Smearing bounds for a quantum plasma of four species

Point charges Z fill space on a rigid background of charge density −3/(4πr_s³), with Coulomb forces, in Hartree units. We bound the ground-state energy per particle, ε, at r_s = 0.05, 0.15, 2 and 3.

Species | Fixed share | Z | Mass | Statistics
A | 0.1 | 2 | 1 | Bose
B | 0.1 | 3 | 2 | Bose
C | 0.2 | 4 | 5 | Fermi, four flavours
D | 0.6 | 5 | 8 | Fermi, two flavours

Bounds are rounded outwards (lower ones down, upper ones up), and each species' trial energy is rounded up. Gaps come from the printed numbers.

Following Lieb and Narnhofer, smear each charge over a radius R, with a share Q(y) of it within yR. By Newton's theorem that lowers the repulsion, and with the self-energies Z²α/R added the electrostatic energy is positive. Here α = (1 + ∫₀¹Q²/y² dy)/2. The background costs ZβR²/(2r_s³) more, with β = ∫₀¹y² dQ. The best R = r_s∛(Zα/β) bounds the potential energy by −cZ^(5/3)/r_s, where c = (3/2)∛(α²β).

(a) The density ∝ y²(1 − y) has Q = 6y⁵ − 5y⁶, so Q²/y² = 36y⁸ − 60y⁹ + 25y¹⁰. Then 2α = 1 + 4 − 6 + 25/11 = 14/11, and β = 30/7 − 15/4 = 15/28. So ∛(α/β) = 1.059 and c ≤ 0.9014.

(b) The density ∝ y³(1 + 4y)(1 − y⁶) has Q = (182/379)y⁶ + (624/379)y⁷ − (91/379)y¹² − (336/379)y¹³, so Q²/y² = (33124/143641)y¹⁰ + (227136/143641)y¹¹ + (389376/143641)y¹² − (33124/143641)y¹⁶ − (235872/143641)y¹⁷ − (419328/143641)y¹⁸ + (8281/143641)y²² + (61152/143641)y²³ + (112896/143641)y²⁴. Then 2α = 1 + 33124/1580051 + 18928/143641 + 29952/143641 − 33124/2441897 − 13104/143641 − 419328/2729179 + 8281/3303743 + 2548/143641 + 112896/3591025 = 338794288924/293454971975, and β = 273/758 + 1456/1137 − 78/379 − 1456/1895 = 7579/11370. So ∛(α/β) = 0.9532 and c ≤ 0.9085.

(c) The density ∝ (1 + 5y)(1 − y⁵)/y² has Q = (21/55)y + (21/22)y² − (7/110)y⁶ − (3/11)y⁷, so Q²/y² = 441/3025 + (441/605)y + (441/484)y² − (147/3025)y⁵ − (399/1210)y⁶ − (63/121)y⁷ + (49/12100)y¹⁰ + (21/605)y¹¹ + (9/121)y¹². Then 2α = 1 + 441/3025 + 441/1210 + 147/484 − 49/6050 − 57/1210 − 63/968 + 49/133100 + 7/2420 + 9/1573 = 235689/138424, and β = 7/55 + 21/44 − 21/440 − 7/33 = 91/264. So ∛(α/β) = 1.352 and c ≤ 0.9448.

The uniform ball has α = β = 3/5 and c = 9/10, the best of these. Here ⟨Z^(5/3)⟩ = 0.1 × 3.1748 + 0.1 × 6.2403 + 0.2 × 10.079 + 0.6 × 14.620 = 11.729, which one radius for all would raise to ∛(⟨Z²⟩²⟨Z⟩) = ∛(19.5² × 4.3) = 11.781. Ideal Fermi seas bound the kinetic energy by (0.2 × 0.018005 + 0.6 × 0.037157)/r_s² = 0.025895/r_s². From above, fermions take the best of a Fermi sea, a polarized one and a polarized determinant of Gaussians on a bcc lattice while bosons take a Bogoliubov state or a bcc crystal of Gaussians. The species are either mixed but independent, or apart in neutral domains, and the table has each one's energy per particle.

r_s | 0.05 | 0.15 | 2 | 3
ε ≥, uniform balls of one radius | −201.7 | −69.54 | −5.295 | −3.532
ε ≥, (a) | −201.1 | −69.34 | −5.280 | −3.522
ε ≥, (b) | −202.8 | −69.89 | −5.322 | −3.550
ε ≥, (c) | −211.3 | −72.73 | −5.535 | −3.691
ε ≥, uniform balls with R ∝ ∛Z | −200.8 | −69.23 | −5.272 | −3.516
A mixed | −6.4 (Bogoliubov) | −2.40 (Bogoliubov) | −0.349 (crystal) | −0.252 (crystal)
B mixed | −16.7 (Bogoliubov) | −7.08 (crystal) | −0.979 (crystal) | −0.673 (crystal)
C mixed | −51.7 (crystal) | −24.41 (crystal) | −2.372 (crystal) | −1.606 (crystal)
D mixed | −143.8 (crystal) | −60.37 (crystal) | −5.458 (crystal) | −3.681 (crystal)
ε ≤, mixed | −98.9 | −42.05 | −3.882 | −2.622
A apart | −15.3 (Bogoliubov) | −6.01 (Bogoliubov) | −0.680 (crystal) | −0.541 (crystal)
B apart | −37.7 (Bogoliubov) | −13.72 (Bogoliubov) | −2.143 (crystal) | −1.509 (crystal)
C apart | −60.6 (polarized) | −37.12 (crystal) | −4.040 (crystal) | −2.751 (crystal)
D apart | −156.4 (crystal) | −66.84 (crystal) | −6.129 (crystal) | −4.137 (crystal)
ε ≤, apart | −111.2 | −49.50 | −4.767 | −3.237
best gap/(0.9⟨Z^(5/3)⟩/r_s) | 42% | 28% | 9.6% | 7.9%